CH⁶⁺ at a bond length of 0.5, lowest π state: a lower bound from the local energy, built term by term

An electron moves around two fixed nuclei on the z axis: A, of charge 6, at z = −0.25, and B, of charge 1, at z = 0.25. Its distances are a from A and b from B. E is the lowest level with angular momentum 1 about the z axis. In atomic units, without the constant Coulomb energy between A and B,
  H = −∇²/2 + V, with V = −6/a − 1/b.
A large variational calculation gives E ≈ −5.76462 (computed), and the continuum for this symmetry starts at 0. The task is to prove a lower bound without a basis set.

Use the prolate spheroidal coordinates λ = 2(a + b) and μ = 2(a − b), and let p = λ² − μ², so that λ ≥ 1, −1 ≤ μ ≤ 1 and V = 20μ/p − 28λ/p. The lowest state is unique and has no nodes beyond those that its symmetry forces, so it is χ times a function of λ and μ, where χ = x + iy. As ∇²χ = 0, ∇²(χf) = χΔf, where Δf = ∇²f + 2∇χ·∇f/χ. Then
  |∇λ|² = 16(λ² − 1)/p, |∇μ|² = 16(1 − μ²)/p, ∇λ·∇μ = 0, Δλ = 64λ/p, Δμ = −64μ/p.

The local energy of φ = χ exp(−S) is
  W = Hφ/φ = V + ΔS/2 − |∇S|²/2.
For any state ψ of this form, integration by parts gives ⟨ψ|H − W|ψ⟩ = ∫|∇ψ − ψ∇φ/φ|²/2 ≥ 0, so E ≥ inf W (Barta's inequality). Here S must be finite inside the region. It may have cusps, but no kink across a surface, which would add a delta function to W. W is concave in the coefficients of S, so optimizing them is a convex problem with one constraint for each configuration, and only a few constraints are active. Adding a multiple of f to S changes W at the rate Δf/2 − ∇S·∇f. It can raise the best bound by at most its coefficient times the sum of these rates, weighted by the active constraints' Lagrange multipliers. Limits are for ε → 0⁺. Where W diverges, the constraint is that its leading coefficient is not negative, and the rates are those of that coefficient. The rates use the printed coefficients. Multipliers and optimized values are only computed. The multipliers add up to 1, apart from those where W diverges, and negligible ones are left out. “Proved” means that W ≥ the bound, with its denominators cleared, was verified rigorously for all configurations by Bernstein subdivision. Proved bounds are rounded down, and the gaps and their percentages come from the bounds and E as printed.

Start with S = αλ + βμ, for which
  W = −8α²(λ² − 1)/p − 8β²(1 − μ²)/p + 4(8α − 7)λ/p + 4(5 − 8β)μ/p.
With β = 0.625 and α = 0.875, E ≥ −6.13 is proved, which leaves a gap of 0.37 to the computed E.
At the optimum, the active constraints are:
  (1) λ = 6, μ = 1 (on the axis, 1.3 from B): W = −8α² + 192α/35 − 32β/35 − 148/35, multiplier 1
  (2) λ = 1, μ = ε − 1 (at A): εW → 16α + 16β − 24, multiplier 0.29
  (3) λ = 1 + ε, μ = 1 (at B): εW → 16α − 16β − 4, multiplier 0.24
Constraint (1) lies on μ = 1, where
  W = −8α² + 4(5 − 8β)/(λ² − 1) + 4(8α − 7)λ/(λ² − 1).

Each new term comes from a scan of simple ones, with constants sized from the variational wave function. Every candidate in turn is added, with all the coefficients roughly optimized, and one is picked by how much of the gap it closes, with a penalty for a long Δf. The other candidates shown are sampled afterwards, favouring those that gain, but leaving out any that beat it or nearly tie. Pairs of the candidates shown are tried too, though some may be skipped. A pair is kept only if it looks clearly better than those tried that include the term picked and have no tiny coefficient. The search also tries dropping a term that it added earlier, or changing any constant in it. These tries are reported only when they are adopted.

Round 1. About 20 candidates are tried for a term γf, including these:
  f = μ⁴, Δf = 64(3μ² − 7μ⁴)/p.
  f = ln(3 − μ²), Δf = (32(5μ² − 1)/(3 − μ²) + 64(μ⁴ − μ²)/(3 − μ²)²)/p.
  f = ln(0.5 + μ²), Δf = (32(1 − 5μ²)/(0.5 + μ²) + 64(μ⁴ − μ²)/(0.5 + μ²)²)/p.
  f = ln(1 + λ − μ), Δf = (64(λ + μ)/(1 + λ − μ) + 16(μ² − λ²)/(1 + λ − μ)²)/p.
  f = 1/(4 − μ), Δf = (32(1 − μ²)/(4 − μ)³ − 64μ/(4 − μ)²)/p.
With all the coefficients optimized again:
  f | rates at (1), (2), (3) | weighted sum | best γ | bound
  μ⁴ | −3.7, −64, −64 | −38 | −0.026 | −5.88
  ln(3 − μ²) | 0.91, 16, 16 | 9.4 | 0.089 | −5.82
  ln(0.5 + μ²) | −1.2, −21, −21 | −12 | −0.036 | −5.88
  ln(1 + λ − μ) | −1.5, 0, 32 | 6.2 | no gain (meaning under about 1% of what is left to gain)
  1/(4 − μ) | −0.10, 0.64, −1.8 | −0.35 | −2.3 | −5.81
Keep 1/(4 − μ), so that S = αλ + βμ + γ/(4 − μ).
With γ = −2.3, β = 0.78 and α = 0.835, E ≥ −5.811 is proved, which leaves a gap of 0.046.
At the optimum, the active constraints are:
  (1) λ = 2.76, μ = 0.03 (0.68 from B): multiplier 0.77
  (2) λ = 2.76, μ = −1 (on the axis, 0.44 from A): multiplier 0.23
Constraint (2) lies on μ = −1, where
  W = −8α² + 4(200β + 8γ − 125)/(25(λ² − 1)) + 4(8α − 7)λ/(λ² − 1).

Round 2. About 20 candidates are tried for a term δf, including these:
  f = ln(1 + λ − μ).
  f = ln(λ² + μ²), Δf = 32(2 + 3λ² + 3μ²)/(λ² + μ²)².
  f = ln(3 − μ²).
  f = μ³, Δf = 96(μ − 3μ³)/p.
  f = 1/(2 − μ), Δf = (32(1 − μ²)/(2 − μ)³ − 64μ/(2 − μ)²)/p.
With all the coefficients optimized again:
  f | rates at (1), (2) | weighted sum | best δ | bound
  ln(1 + λ − μ) | −0.19, −1.4 | −0.47 | −0.047 | −5.791
  ln(λ² + μ²) | −1.6, −2.6 | −1.8 | −0.012 | −5.789
  ln(3 − μ²) | −0.67, 4.8 | 0.59 | 0.016 | −5.805
  μ³ | 0.18, 15 | 3.6 | 0.0023 | −5.804
  1/(2 − μ) | −0.10, 0.54 | 0.047 | 0.079 | −5.806
Keep ln(λ² + μ²), so that S = αλ + βμ + γ/(4 − μ) + δ ln(λ² + μ²).
With δ = −0.0116, γ = −2.2, β = 0.774 and α = 0.842, E ≥ −5.791 is proved, which leaves a gap of 0.026.
At the optimum, the active constraints are:
  (1) λ = 2.82, μ = 0.04 (0.70 from B): multiplier 0.65
  (2) λ = 3.13, μ = −1 (on the axis, 0.53 from A): multiplier 0.32
  (3) λ = 1, μ = −0.04 (between A and B, 0.24 from A): multiplier 0.03
Constraint (3) lies on λ = 1, where
  W = 16δ/(1 + μ²) + 64δ/((1 + μ²)(1 − μ²)) − 64δμ²/((1 + μ²)(1 − μ²)) − 32δμ²/(1 + μ²)² + 4(8α − 7)/(1 − μ²) + 4(5 − 8β)μ/(1 − μ²) − 32γμ/((1 − μ²)(4 − μ)²) + 16γ/(4 − μ)³ − 8(β + 2δμ/(1 + μ²) + γ/(4 − μ)²)².

Round 3. About 20 candidates are tried for a term ηf, including these:
  f = μ⁴.
  f = μ³.
  f = 1/λ², Δf = −32(3/λ⁴ + 1/λ²)/p.
  f = μ², Δf = 32(1 − 5μ²)/p.
  f = μ⁴/λ², Δf = 96(2μ²/λ² − μ⁴/λ⁴ − 5μ⁴/λ²)/p.
  f = λμ², Δf = 32(λ − 3λμ²)/p.
One more from the sample is left out, because its weighted sum of rates is unreliable.
With all the coefficients optimized again:
  f | rates at (1), (2), (3) | weighted sum | best η | bound
  μ⁴ | 0.019, −15, 0.16 | −4.8 | −0.0014 | −5.7857
  μ³ | 0.23, 11, −2.0 | 3.6 | 0.0023 | −5.7835
  1/λ² | 0.69, 0.63, −64 | −1.3 | −0.0068 | −5.7845
  μ² | 1.9, −7.3, 17 | −0.59 | −0.011 | −5.7829
  μ⁴/λ² | 0.0024, −0.86, 0.16 | −0.27 | −0.011 | −5.7870
  λμ² | 5.3, −25, 17 | −4.0 | −0.0033 | −5.7833
Keep μ², so that S = αλ + βμ + γ/(4 − μ) + δ ln(λ² + μ²) + ημ².
With η = −0.01, δ = −0.012, γ = −1.3, β = 0.7194 and α = 0.8414, E ≥ −5.7832 is proved, which leaves a gap of 0.019.
At the optimum, the active constraints are:
  (1) λ = 2.93, μ = −0.6 (0.58 from A): multiplier 0.67
  (2) λ = 2.91, μ = 0.39 (0.63 from B): multiplier 0.3
  (3) λ = 1, μ = −0.05 (between A and B, 0.24 from A): multiplier 0.03

Round 4. About 18 candidates are tried for a term ζf, including these:
  f = μ⁴/λ².
  f = λμ².
  f = μ²/(1 + λ), Δf = −32(6μ² − 1)/((1 + λ)(λ² − μ²)).
  f = ln(3 + λ − μ), Δf = (64(λ + μ)/(3 + λ − μ) + 16(μ² − λ²)/(3 + λ − μ)²)/p.
With all the coefficients optimized again:
  f | rates at (1), (2), (3) | weighted sum | best ζ | bound
  μ⁴/λ² | 0.25, 0.12, 0.24 | 0.21 | 0.0045 | −5.7821
  λμ² | −1.9, −1.0, 17 | −1.1 | −0.0025 | −5.7804
  μ²/(1 + λ) | −0.032, −0.037, 8.4 | 0.22 | 0.033 | −5.7771
  ln(3 + λ − μ) | −0.55, 0.049, 9.6 | −0.066 | −0.066 | −5.7788
Keep μ²/(1 + λ), so that S = αλ + βμ + γ/(4 − μ) + δ ln(λ² + μ²) + ημ² + ζμ²/(1 + λ).
With ζ = 0.033, η = −0.021, δ = −0.014, γ = −1.07, β = 0.705 and α = 0.8421, E ≥ −5.7777 is proved, which leaves a gap of 0.013.

In all, S = 0.8421λ + 0.705μ − 1.07/(4 − μ) − 0.014 ln(λ² + μ²) − 0.021μ² + 0.033μ²/(1 + λ)
gives E ≥ −5.7777. The gap is 3.6% of the first one, and 0.23% of the binding energy. Optimized, all the terms give −5.7771, and leaving out one that was added earlier would give:
  without 1/(4 − μ): −5.791
  without ln(λ² + μ²): −5.801
  without μ²: −5.789